The second [3,1]S level of four electrons on a many-valley donor of charge 18, by projecting the repulsion

In an isotropic effective-mass model, four electrons with spin and valley labels are bound to a fixed charge Z = 18. In the continuum and in effective hartree, H = Σᵢ(pᵢ²/2 − 18/rᵢ) + Σᵢ<ⱼ 1/rᵢⱼ. The sector [3,1]S has an orbital function of Young symmetry [3,1] (three electrons can share an orbital, but not four), L = 0 and even parity, with multiplets at E₁ ≤ E₂ ≤ …. Enclose E₂.

Bounds and ranges are rounded outwards (lower ends down, upper ends up), with the blocks' levels rounded down. The shares kept and each step's gap come from the printed numbers.

Without repulsion the orbitals lie at −162/n², and [3,1]S begins with 1s³2s at −526.5; 1s³3s at −504; 1s³4s at −496.125. So E₂ ≥ −504. As Z → ∞ the second level becomes 1s³3s. The hydrogenic Slater integrals of 1s³3s, in units of Z, are F⁰ = 5/8 for 1s²; F⁰ = 815/8192, G⁰ = 189/32768 for 1s3s.

For a projector P on pair functions, Cauchy–Schwarz gives 1/r₁₂ ≥ P(P r₁₂ P)⁻¹P (Bazley). With a single function this replaces ⟨1/r₁₂⟩ by 1/⟨r₁₂⟩. At Z = 18 the six pairs of 1s³3s [3,1]S are:
pair | number | ⟨1/r₁₂⟩ | ⟨r₁₂⟩ | share kept
1s² [2]S | 3 | F⁰ = 11.25 | 0.1215 | 73%
1s3s [1,1]S | 2 | F⁰ − G⁰ = 1.687 | 0.7562 | 78%
1s3s [2]S | 1 | F⁰ + G⁰ = 1.895 | 0.7551 | 70%
Summed over pairs, that keeps 28.7 of a repulsion of 39.0.

Let P cover all pairs from 1s–3s, so that an electron outside this set feels no repulsion. Lower all omitted orbitals of each l to the first of them, written for instance ≥4s (Fox). This comparison Hamiltonian splits into blocks. The inner block, with all four in the set, has 15 states, starting at −491.848 and −474.178. The others have infinitely degenerate levels. Here are the lowest few, one for each symmetry of the core, which is named by its largest component:
1s³ [3]S + ≥4s: −460.400 − 162/16 ≥ −470.525
1s² [2]S + ≥2p, ≥2p: −315.457 − 162/4 − 162/4 ≥ −396.457
No such block undercuts −474.178, so E₂ ≥ −474.178.

Next we add hydrogenic shells or compact orbitals r^(l+j) exp(−36r), j = 0, 1, …, whose one-electron levels are also replaced by lower bounds. Compact (1,1) means one s and one p in all. At each step E₂ lies above the lesser of the two block columns, and below full CI in the same orbitals, all verified in interval arithmetic. Gaps are relative to 37.915, the best CI energy's rise above −504, and times leave out the integrals and the other moves.
step | added | states | inner block's second level | lowest other block | CI | gap | seconds | other moves tried, and their gaps
1 | 1s–3s | 15 | −474.178 | [3]S + ≥4s at −470.525 | −464.933 | 24% | 0.06 | –
2 | compact (1,1) | 61 | −469.019 | [3]S + ≥4s at −465.447 | −465.174 | 10% | 0.03 | 4s: 22%
3 | compact (2,2,1) | 275 | −467.766 | [3]S + ≥4s at −464.300 | −465.444 | 6.1% | 0.1 | 4s: 8.4%
4 | 4s | 438 | −467.589 | [3]S + ≥5s at −460.650 | −465.886 | 4.5% | 0.1 | compact (3,3,2,1): 4.5%; 2p: 6.1%
5 | compact (3,3,2,1) | 1628 | −467.138 | [3]S + ≥5s at −460.303 | −465.969 | 3.1% | 0.3 | 5s: 4.2%; 2p: 4.4%
6 | compact (5,4,3,2) | 5941 | −466.853 | [3]S + ≥5s at −460.138 | −466.043 | 2.1% | 0.7 | 5s: 2.8%; 2p: 3.1%
7 | compact (7,6,5,4,3) | 45941 | −466.610 | [3]S + ≥5s at −459.951 | −466.085 | 1.4% | 6.9 | 5s: 2.0%; 2p: 2.1%
Thus −466.610 ≤ E₂ ≤ −466.085, from step 7.

These diagnostics are uncertified, and use unrounded values. The last CI state's repulsion of 36.8 comes mainly from the pair symmetries below. The fourth column is the share that the projection misses in each step's own CI state. The last is how far the second inner level, whichever state that then is, falls if this symmetry's repulsion is dropped.
symmetry | pairs | repulsion | missed at steps 1–7 | fall
[2]S | 4.00 | 33.8 | 24%, 6.6%, 3.5%, 3.3%, 2.3%, 1.8%, 1.3% | 34.2
[1,1]S | 2.00 | 2.98 | 21%, 13%, 7.1%, 3.2%, 1.6%, 0.72%, 0.45% | 3.04
In all 0.44 is missed, 97% of it in [2]S pairs, against a last gap of 0.525. Traces aside, the CI state (in brackets, the inner block's) has 4.000 (4.000) s electrons, and in unscreened orbitals it includes 92.2% (92.2%) 1s³3s, 5.6% (4.5%) 1s³4s and 1.2% (1.1%) 1s³2s.

The [3,1]S continuum starts at the lowest [3]S level of three electrons, which a separate calculation puts in [−453.06, −453.05]. So E₂ is bound by 13.02 to 13.56. Step 7's other eigenvalues put E₁ in [−483.687, −483.218]. With the inner block's next level in place of its second, the lower bound on E₃ first clears −466.085 at step 2, with −465.447, and reaches −460.890 at step 7, which proves E₃ − E₂ ≥ 5.195.

Beyond first order, Δ = E₂ + (14/9)Z² − 2.16769Z lies in [−1.629, −1.103]. Projection and CI at other charges give:
Z = 6 (1s–5s + 25 compact): E₂ in [−44.257, −44.144], Δ in [−1.264, −1.150]
Z = 10 (1s–4s + 25 compact): E₂ in [−135.262, −135.007], Δ in [−1.384, −1.128]